The spin of five strongly repelling electrons on a seven-site cluster with 15 bonds

The seven sites have one orbital each, and the 15 bonds are 1–2–…–7, 1–3, 1–6, 1–7, 2–6, 2–7, 3–7, 4–6, 4–7 and 5–7. The Hamiltonian is H = −t Σ hᵢⱼ + U Σ nᵢ↑nᵢ↓, where hᵢⱼ = Σσ (c†ᵢσ cⱼσ + h.c.) hops along a bond. Here t = −1, so energies are in units of |t|.

This finite Hubbard model holds five electrons, and E(S) is its lowest energy with total spin S. Which spin does the ground state have at large U, and from which U on can that be proved?

Each U that suffices for the proof is rounded up, as are bounds marked ≤. Ratios come from the printed numbers.

The one-electron levels are −2.19066, −1.51241, −1 (twice), 0.11719, 1.16524 and 4.42064. The fully polarized state fills the lowest five, for an energy of −5.5859 at any U. Let T be the hopping, P project on states with no doubly occupied site, and Q = 1 − P. At U = ∞ only PTP is left.

S | multiplets in P | in Q | lowest of T | lowest of PTP
1/2 | 105 | 385 | −8.4061 | −5.5914
3/2 | 84 | 140 | −7.8937 | −5.6751
5/2 | 21 | 0 | −5.5859 | −5.5859

The quartet wins at U = ∞, and since that state feels no repulsion, its energy E* ≈ −5.6751 is an upper bound at every U. For another spin, let γ be the height of PTP above E*, and κ the depth of T below E*, so that Q(H − E*)Q ≥ U − κ. With B = QTP, the Schur complement shows that this spin lies above E* once U > κ + ‖B(PTP − E*)⁻¹B†‖, and more crudely once U > κ + ‖B‖²/γ. For S = 1/2 the crude value is about 2.7310 + 26.81/0.0837. Keeping all of QHQ gives the exact U at which the spin passes E*. Each value is rounded up and verified (0.1 s in all), and covers every larger U. S = 5/2 has no states in Q, and stays above E*.

S | κ | γ | ‖B‖² | U that suffices: crude | with the resolvent | with all of QHQ
1/2 | 2.7310 | 0.0837 | 26.81 | 324 | 79.2 | 74.2

So the ground state is a quartet for every U ≥ 74.2. The crude test asks for 4.4 times that, and the resolvent for 1.07 times. The quartet's own energy is lower at finite U, and an upper bound found at one U holds for all smaller U. Using it in place of E* extends the proof a step at a time.

from U | E(3/2) ≤ | first other spin to reach it | proved down to U
74.2 | −5.7438 | 1/2 | 40.2
40.2 | −5.8013 | 1/2 | 28.8
28.8 | −5.8502 | 1/2 | 23.1
23.1 | −5.8922 | 1/2 | 19.7
19.7 | −5.9283 | 1/2 | 17.4
17.4 | −5.9603 | 1/2 | 15.8
15.8 | −5.9877 | 1/2 | 14.6
14.6 | −6.0119 | 1/2 | 13.7

Together these prove S = 3/2 for all U ≥ 13.7, where we stop. Uncertified values of E(S) − E*, for the spins that depend on U, are:

U | S = 1/2 | S = 3/2
2 | −1.573 | −1.427
5 | −0.864 | −0.844
10 | −0.467 | −0.477
20 | −0.212 | −0.250
50 | −0.039 | −0.102
100 | 0.021 | −0.051
200 | 0.052 | −0.026

Other electron numbers N < 7 go the same way.

N | E* | other S | κ | γ | ‖B‖² | U with the resolvent | with all of QHQ
2 | −3.7375 (S = 0) | 1 | −0.0344 | 0.0344 | 0.00 | 0 | 0
3 | −4.8196 (S = 1/2) | 3/2 | −0.1165 | 0.1165 | 0.00 | 0 | 0
4 | −5.7031 (S = 2) | 0 | 1.7030 | 0.5675 | 26.10 | 12.4 | 7.4
4 | the same | 1 | 1.1906 | 0.3551 | 21.34 | 13.5 | 9.22
6 | −4.4206 (S = 3) | 0 | 4.9855 | 0.7688 | 27.92 | 22.2 | 16
6 | the same | 1 | 4.9855 | 0.4733 | 26.27 | 26.9 | 20.8
6 | the same | 2 | 3.3559 | 0.2035 | 19.15 | 28.6 | 24.1